Exactly solvable pieces for the mixed-spin (1, 3/2) Heisenberg model on the prismatic pentagonal lattice, J = (3/4, −1, 1)

Spins 1 (A sites) and 3/2 (B sites) sit on the infinite prismatic pentagonal lattice (the dual of the tiling 3³.4²). Its 2D cell has three sites (A, B1, B2), and B2(−1,0) is B2 shifted by (−1,0) cells. Each cell's five bonds form three symmetry classes:
class 1, J₁ = 3/4: B1–B2, B1–B2(−1,0) (making chains)
class 2, J₂ = −1: A–B1, A–B2(0,−1) (making three-site paths)
class 3, J₃ = 1: A–A(1,0) (making chains)
H = Σ J Sᵢ·Sⱼ counts each bond once, with ħ = 1. Bound the ground-state energy per site, e.

Decimal bounds are rounded outwards (lower ones down, upper ones up). Gaps and percentages come from the printed numbers.

Let cₖ be the mean of ⟨S·S⟩ over class k. The classes have 2/3, 2/3 and 1/3 bonds per site, so e = (1/2)c₁ − (2/3)c₂ + (1/3)c₃. An operator inequality on a small piece, averaged over its symmetry copies, constrains c₁, c₂ and c₃ in any state. Minimizing e under such constraints gives a lower bound. A piece's sites are numbered as listed, and a sum of spins shares its letter with its quantum number.

Single bonds allow −15/4 ≤ c₁ ≤ 9/4 for spins 3/2 and 3/2, −5/2 ≤ c₂ ≤ 3/2 for spins 1 and 3/2 and −2 ≤ c₃ ≤ 1 for spins 1 and 1, so e ≥ −85/24, with the optimum c = (−15/4, 3/2, −2).

Stars.
(a) On the two-arm star {A, A(1,0), A(−1,0)}, K = S₂+S₃ and T = S₁+K give S₁·K = (1/2)T(T+1) − (1/2)K(K+1) − 1, with minimum −3 at (K, T) = (2, 1) (next −2 at (1, 0), then −1 at (1, 1) and (2, 2)). Its two bonds of class 3 give 2c₃ ≥ −3, which the last optimum's −4 violates.
(b) On the two-arm star {B1, B2, B2(−1,0)}, K = S₂+S₃ and T = S₁+K give S₁·K = (1/2)T(T+1) − (1/2)K(K+1) − 15/8, with minimum −6 at (K, T) = (3, 3/2) (next −9/2 at (2, 1/2), then −7/2 at (3, 5/2)). Its two bonds of class 1 give 2c₁ ≥ −6, which the last optimum's −15/2 violates.
By c₂ ≤ 3/2, (a) and (b), e = (2/3)(−c₂) + (1/6)(2c₃) + (1/4)(2c₁) ≥ −1 − 1/2 − 3/2 = −3, now at c = (−3, 3/2, −3/2).

Trial states give upper bounds.
Point the spins in a plane, with A at 0°, B1 at 0°, B2 at 150°, and turn them by 300° and 150° per cell along the two axes. Then c₁ = (9/4)cos 150°, c₂ = (3/2)cos 0° and c₃ = cos 60°, so e ≤ −1.8076.
Put B2 down and A and B1 up, reversing with each step along the second axis. Then 2 of 2, 0 of 2 and 0 of 1 bonds are antiparallel, so c = (−9/4, 3/2, 1) and e ≤ −43/24 < −1.7916.
On each antiparallel bond, with i up and j down, now apply exp(−2iθ SˣᵢSʸⱼ), and write s = sin θ, u = cos θ. These gates commute, and a partner of spin S shortens a site's mean spin by u^(2S). Summing 2S over a site's partners gives m = 0 (A) and 6 (B1, B2). With g = uᵐ⁻¹, a gated bond's ⟨S·S⟩ is multiplied by gᵢgⱼ + s(gᵢ + gⱼ), and any other's by u^(2S) for each partner that its ends don't share:
  c₁ = −(9/4)u¹⁰ − (9/2)su⁵
  c₂ = (3/2)u⁶
  c₃ = 1
At s = 0.12, c ≈ (−2.6134, 1.4361, 1) and e ≤ −1.9307.

Each row keeps the pieces above it, except in the last column. Gaps run from the exact fractions above to the −1.9307 of the gated state, relative to its magnitude.
pieces added | inequalities kept for these pieces (the strongest for each left side) | e ≥ | gap | e ≥ from these and single bonds
single bonds | 6 | −3.5417 | 83% | −3.5417
stars | 8 | −3.0000 | 55% | −3.0000
Of the inequalities kept in all rows together, six aren't printed above, as no bound in the table needs them.

So −3.0000 ≤ e ≤ −1.9307. The gated state leaves slack 0.0639 in c₂ ≤ 3/2, 5.0000 in (a) and 0.7732 in (b). Multiplied by 2/3, 1/6 and 1/4, that is 4%, 78% and 18% of the gap of 1.0693. With e ≤ −1.9307, the inequalities above force −3.000 ≤ c₁ ≤ −0.861; c₂ ≥ −0.104; c₃ ≥ −1.500.